Delsarte–Yudin and Cohn–Woo three-point bounds for 22 particles on the sphere S⁴ with the softened repulsion 1/(r² + 0.4)³

N = 22 classical particles lie on the unit sphere in ℝ⁵, and r is the chord between two. The energy E sums 1/(r² + 0.4)³ over all 231 pairs, and E₀ is its minimum.

Bounds are rounded outwards (lower ones down, upper ones up). The percentages that pairs and triples leave or close come from the printed bounds.

With t = x·y = 1 − r²/2, a pair has f(t) = 1/(2.4 − 2t)³. The zonal polynomials of S⁴ are P₁ = t, P₂ = (5t² − 1)/4, P₃ = (7t³ − 3t)/4, P₄ = (21t⁴ − 14t² + 1)/8, P₅ = (33t⁵ − 30t³ + 5t)/8, … By the addition theorem, each structure factor S_k = 1 + (1/11) Σ_pairs P_k(t) is a sum of squares. For h = Σ c_k P_k,
E = 242 c₀ − 11 h(1) + Σ_pairs (f − h) + 11 Σ_(k≥1) c_k S_k,
so E₀ ≥ 242 c₀ − 11 h(1) if h ≤ f and c₁, c₂, … ≥ 0.

Where should h touch f? The uniform moments are ⟨t^j⟩ = 0, 1/5, 0, 3/35, 0, … If S₁ to S_m vanished, a particle's 21 partners would have Σ t^j = 22⟨t^j⟩ − 1 = −1, 17/5, −1, 31/35, −1, … up to j = m. Rule m, the Gauss or Radau quadrature for these sums, puts w partners at each root t of a polynomial. As f's derivatives are nonnegative, its Hermite interpolant there is an h ≤ f. Each has c_k ≥ 0, and proves E₀ ≥ 11 Σ w f. The last column is the rule's own 1 + Σ w P_(m+1)(t), which no real configuration can make negative. All entries are calculated from the unrounded t and w.
m | polynomial | t (w) | f(t) | lower bound | S_(m+1)
1 | 21t + 1 | −1/21 (21) | 0.06437 | 14.8 | −4.2
2 | (t + 1)(25t − 3) | −1 (3.14), 3/25 (17.86) | 0.01174, 0.09923 | 19.89 | −3.7
3 | 20t² + 5t − 3 | −0.532 (8.5), 0.282 (12.5) | 0.02406, 0.1616 | 24.459 | −0.33
4 | (t + 1)(21t² + 4t − 3) | −1 (0.31), −0.485 (8.7), 0.295 (11.99) | 0.01174, 0.02613, 0.1684 | 24.748 | 2.0
At m = 5, 7t³ + 35t² + 7t − 5 has a root outside (−1, 1). Rule 4 has S₆ = 2.6, S₇ = −0.42, S₈ = 0.69, S₉ = 1.1, S₁₀ = 1.4. Imposing S_k ≥ 0 up to k = 18 gives 24.771.

For an explicit h of degree 4, round the nodes to −1, −0.5, −0.5, 0.3, 0.3 (doubled where h is tangent). Calculated unrounded and shown to 5 decimals, f's divided differences are
order 0: 0.01174, 0.02544, 0.02544, 0.17147, 0.17147
order 1: 0.02741, 0.0449, 0.18253, 0.57156
order 2: 0.03498, 0.17204, 0.48628
order 3: 0.10543, 0.39281
order 4: 0.22106
h = 0.01174 + 0.02741(t + 1) + 0.03498(t + 1)(t + 0.5) + 0.10543(t + 1)(t + 0.5)² + 0.22106(t + 1)(t + 0.5)²(t − 0.3)
= 0.06642 + 0.18404t + 0.38953t² + 0.48123t³ + 0.22106t⁴
= 0.16327 + 0.39028 P₁ + 0.42952 P₂ + 0.27499 P₃ + 0.08421 P₄.
Here f − h = (t + 1)(t + 0.5)²(t − 0.3)² f⁽⁵⁾(ξ)/120 ≥ 0, h(1) = 1.34227 and E₀ ≥ 24.74.

Could real particles follow rule 4? Call its shells A, B, C. The polynomials ℓ_a = Σ ℓ_ak P_k that are 1 on shell a and 0 on the others are 0.0857 + 0.2857 P₁ + 1.2 P₂, 0.2355 − 1.7572 P₁ − 1.9927 P₂, 0.6788 + 1.4715 P₁ + 0.7927 P₂. Sums of their products would be uniform averages, so a pair in shell c, at t, would carry 22 Σ ℓ_ak ℓ_bk P_k(t)/n_k − ℓ_a(1)δ_bc − ℓ_b(1)δ_ac triangles with the other sides a and b, where n_k = 1, 5, 14 counts harmonics. The table uses the unrounded t and ℓ, and takes each triangle on one of its sides.
ab on c | Gram determinant | count
AA on A | −4 | −1.078
AB on A | −2.205 | 2.41
AC on A | −0.498 | −2.018
BB on A | −0.941 | −6.127
BC on A | −0.036 | 12.412
CC on A | −0.347 | 1.597
BB on B | 0.066 | 1.934
BC on B | 0.581 | 5.983
CC on B | 0.507 | 5.559
CC on C | 0.791 | 6.917
The count is negative for AA on A, AC on A and BB on A. The count is positive, although a negative determinant forbids the triangle, for AB on A, BC on A and CC on A.

For three distinct particles x, y, z let u = x·y, v = x·z, p = y·z − uv and q = (1 − u²)(1 − v²). The zonal polynomials of the azimuths about x become Q₀ = 1, Q₁ = p, Q₂ = (4p² − q)/3, Q₃ = 2p³ − pq, Q₄ = (16p⁴ − 12p²q + q²)/5, Q₅ = (16p⁵ − 16p³q + 3pq²)/3, … Averaged over triples, M_k[i, j] = 20⟨u^i v^j Q_k⟩ + ⟨u^(i+j) (1 − u²)^k⟩ is positive semidefinite, by the same addition theorem, and the Gram determinant requires q ≥ p². A semidefinite program adds this up to total degree D, and interval arithmetic verifies its bound.
D | moments | nearest shells t (w) with w > 0.06, uncertified | lower bound | seconds
8 | 40 | −0.78 (1.2), −0.45 (8), 0.29 (9.6), 0.34 (2.3) | 24.836 | 0.2
10 | 66 | …, −0.77 (0.9), −0.5 (6.7), −0.22 (1.8), 0.3 (11.5), 0.54 (0.1) | 24.913 | 0.8
12 | 101 | …, −0.78 (0.3), −0.59 (4.5), −0.35 (4.1), 0.06 (1.1), 0.31 (10.8) | 24.935 | 0.9
14 | 146 | …, −0.58 (4.5), −0.37 (3.8), −0.1 (0.6), 0.24 (4.2), 0.33 (7.4) | 24.955 | 7.0
16 | 203 | …, −0.45 (3.7), −0.25 (2), 0.18 (1.1), 0.29 (7.6), 0.36 (3) | 24.962 | 23

The best of 1000 numerical descents has, numerically, 8 kinds of site, with t from −0.659 to 0.463. Its verified energy gives 24.962 ≤ E₀ ≤ 25.197. Pairs alone leave 1.7% of the upper bound. Triples close 15.3% of that at D = 8, 33.3% at D = 10, 38.5% at D = 12, 43.2% at D = 14 and 44.8% at D = 16, leaving 0.93%.

At D = 10 the gain over pairs (uncertified) falls to 80% without M₀, 19% without M₁, 46% without M₂ and 27% without M₃. It stays above 95% without any one of q ≥ p², M₄ and M₅. At D = 16, S₁ to S₈ are 0, 0.00039, 0.00025, 0.027, 2.2, 1.9, 0.27, 0.59 in the relaxed optimum (where 0 means under 10⁻⁴) and 7.9×10⁻⁵, 0.0018, 0.0076, 0.028, 2.4, 1.6, 0.33, 0.81 in the trial. On the trial, the certificate's slack comes from penalized triangles (41%), M₃ (22%), M₀ (14%), M₂ (9%), M₄ (7%), M₁ (7%) and smaller terms (under 1%). No pair's slack can exceed the gap, so interval bounds on it show that a ground state has every r ≥ 0.39.